How much charge puts CaH²⁰⁺'s 2pπ level at −50?

An electron in ℝ³ has H = −½Δ − λ(20/r_A + 1/r_B) in atomic units, with A and B fixed 0.3 apart. 2pπ is the lowest level with axial angular momentum 1. We enclose the coupling λ at which its energy is −50.

Bounds are rounded outwards (lower ones down, upper ones up), and the denominator ⟨P·WP⟩ is rounded down. Gaps come from the printed bounds.

Put ξ = (r_A+r_B)/0.3, η = (r_B−r_A)/0.3 and ψ = (x+iy)e^(−1.5ξ)P(ξ,η), with AB along z. Times 2r_Ar_B, the equation becomes LP = λWP, with W = 6.3ξ + 5.7η ≥ 0.6 and
LP = −(ξ²−1)(P_ξξ − 3P_ξ) − 4ξ(P_ξ − 1.5P) − (1−η²)(P_ηη − 2.25P) + 4ηP_η.
L is symmetric for the weight [(ξ²−1)(1−η²)]e^(−3ξ), under which ξ and η are independent, with ⟨ξ⟩ = 7/4, ⟨ξ²⟩ = 10/3, ⟨η²⟩ = 1/5, ⟨η⁴⟩ = 3/35, ⟨η⁶⟩ = 1/21, ⟨η⁸⟩ = 1/33, ⟨η¹⁰⟩ = 3/143 and ⟨η¹²⟩ = 1/65.

λ is the lowest eigenvalue of this problem, and Temple's bound needs a floor ρ under the second. The values of 1/λ are the eigenvalues of the attraction relative to −½Δ + 50. For one charge Z they are (1/10)Z times 1/2 (once), 1/3, 1/4, …, from hydrogen's levels at m = 1. By Weyl's inequality, the sum's second is at most A's second plus B's first. So 1/λ₂ ≤ (2)(1/3) + (1/10)(1/2), and ρ = 60/43 will do. Adding the two top ones already gives λ ≥ 20/21.

L acts as
L(1) = 2.25 + 6ξ − 2.25η²,
L(η) = 6.25η + 6ξη − 2.25η³,
L(η²) = −2 + 12.25η² + 6ξη² − 2.25η⁴,
L(η³) = −6η + 20.25η³ + 6ξη³ − 2.25η⁵,
L(η⁴) = −12η² + 30.25η⁴ + 6ξη⁴ − 2.25η⁶,
so P = 13 + 18η + 13η² + 7η³ + 2η⁴ has LP = 3.25 + 78ξ + 70.5η + 108ξη + 106η² + 78ξη² + 101.25η³ + 42ξη³ + 31.25η⁴ + 12ξη⁴ − 15.75η⁵ − 4.5η⁶ and WP = 81.9ξ + 74.1η + 113.4ξη + 102.6η² + 81.9ξη² + 74.1η³ + 44.1ξη³ + 39.9η⁴ + 12.6ξη⁴ + 11.4η⁵.
Then ⟨P·LP⟩/⟨P·WP⟩ ≈ 4617.776/4749.152, the mean, is between 0.97233 and 0.97234, so λ ≤ 0.97234. The residual f = LP − 0.97WP is
3.25 − 1.443ξ − 1.377η − 1.998ξη + 6.478η² − 1.443ξη² + 29.373η³ − 0.777ξη³ − 7.453η⁴ − 0.222ξη⁴ − 26.808η⁵ − 4.5η⁶.
Averaged over η, f² is about 19.47 − 17.42ξ + 4.274ξ², and its exact coefficients give ⟨f²⟩ ≤ 3.23. The variance is at most ⟨f²/W⟩/⟨P·WP⟩, and W ≥ 0.6 puts that under 3.23/(0.6×4749.152) ≤ 0.00114. Temple's bound, mean − variance/(ρ − mean), is λ ≥ 0.97233 − 0.00114/(60/43 − 0.97234) ≥ 0.9696.

Goerisch's device recovers what W ≥ 0.6 wastes: for any polynomial w, ⟨f²/W⟩ ≤ 2⟨fw⟩ − ⟨Ww²⟩ + ⟨(f−Ww)²⟩/0.6. From 5.39 at w = 0, the best w of degrees (0,1) in ξ and η gives 5.14 (λ ≥ 0.96977), (1,2) gives 2.53 (λ ≥ 0.97107), (1,4) gives 0.966 (λ ≥ 0.97184), (2,6) gives 0.412 (λ ≥ 0.97212) and (4,8) gives 0.357 (λ ≥ 0.97215).

At w = 0, dropping any term but the 13 from 13 + 18η + 13η² + 7η³ + 2η⁴ leaves only λ ≤ 1.09 without 18η, only λ ≤ 0.999 without 13η², [0.749, 0.977] without 7η³ and [0.945, 0.973] without 2η⁴.

Lehmann's method maximizes Temple's bound over all P of given degrees in ξ and η, still with ρ = 60/43. The small w has the same degrees as P, and the large w, which the gap refers to, one more in ξ and two more in η. Each row raises whichever degree turns out to help more.
degrees | λ ≥ (small w) | λ ≥ (large w) | λ ≤ | gap/λ | time
(0,0) | none | 0.672 | 1.116 | 46% | 4 ms
(0,1) | 0.648 | 0.946 | 0.995 | 5.0% | 7 ms
(0,2) | 0.9320 | 0.9677 | 0.9744 | 0.69% | 7 ms
(0,3) | 0.96689 | 0.97159 | 0.97242 | 0.085% | 10 ms
(0,4) | 0.97093 | 0.97213 | 0.97232 | 0.020% | 20 ms
(1,4) | 0.972091 | 0.972237 | 0.972281 | 0.0045% | 50 ms
(1,5) | 0.972186 | 0.972261 | 0.972278 | 0.0017% | 70 ms
(2,5) | 0.9722619 | 0.9722732 | 0.9722763 | 0.00032% | 0.1 s
(3,5) | 0.9722710 | 0.9722750 | 0.9722762 | 0.00012% | 0.2 s

By scaling, charges 20 and 1 at the distance 0.3λ have the energy (−50)/λ². By the virial theorem, distance times energy falls as they part, so CaH²⁰⁺ at 0.3 has 2pπ below (−50)/0.972277 ≤ −51.42.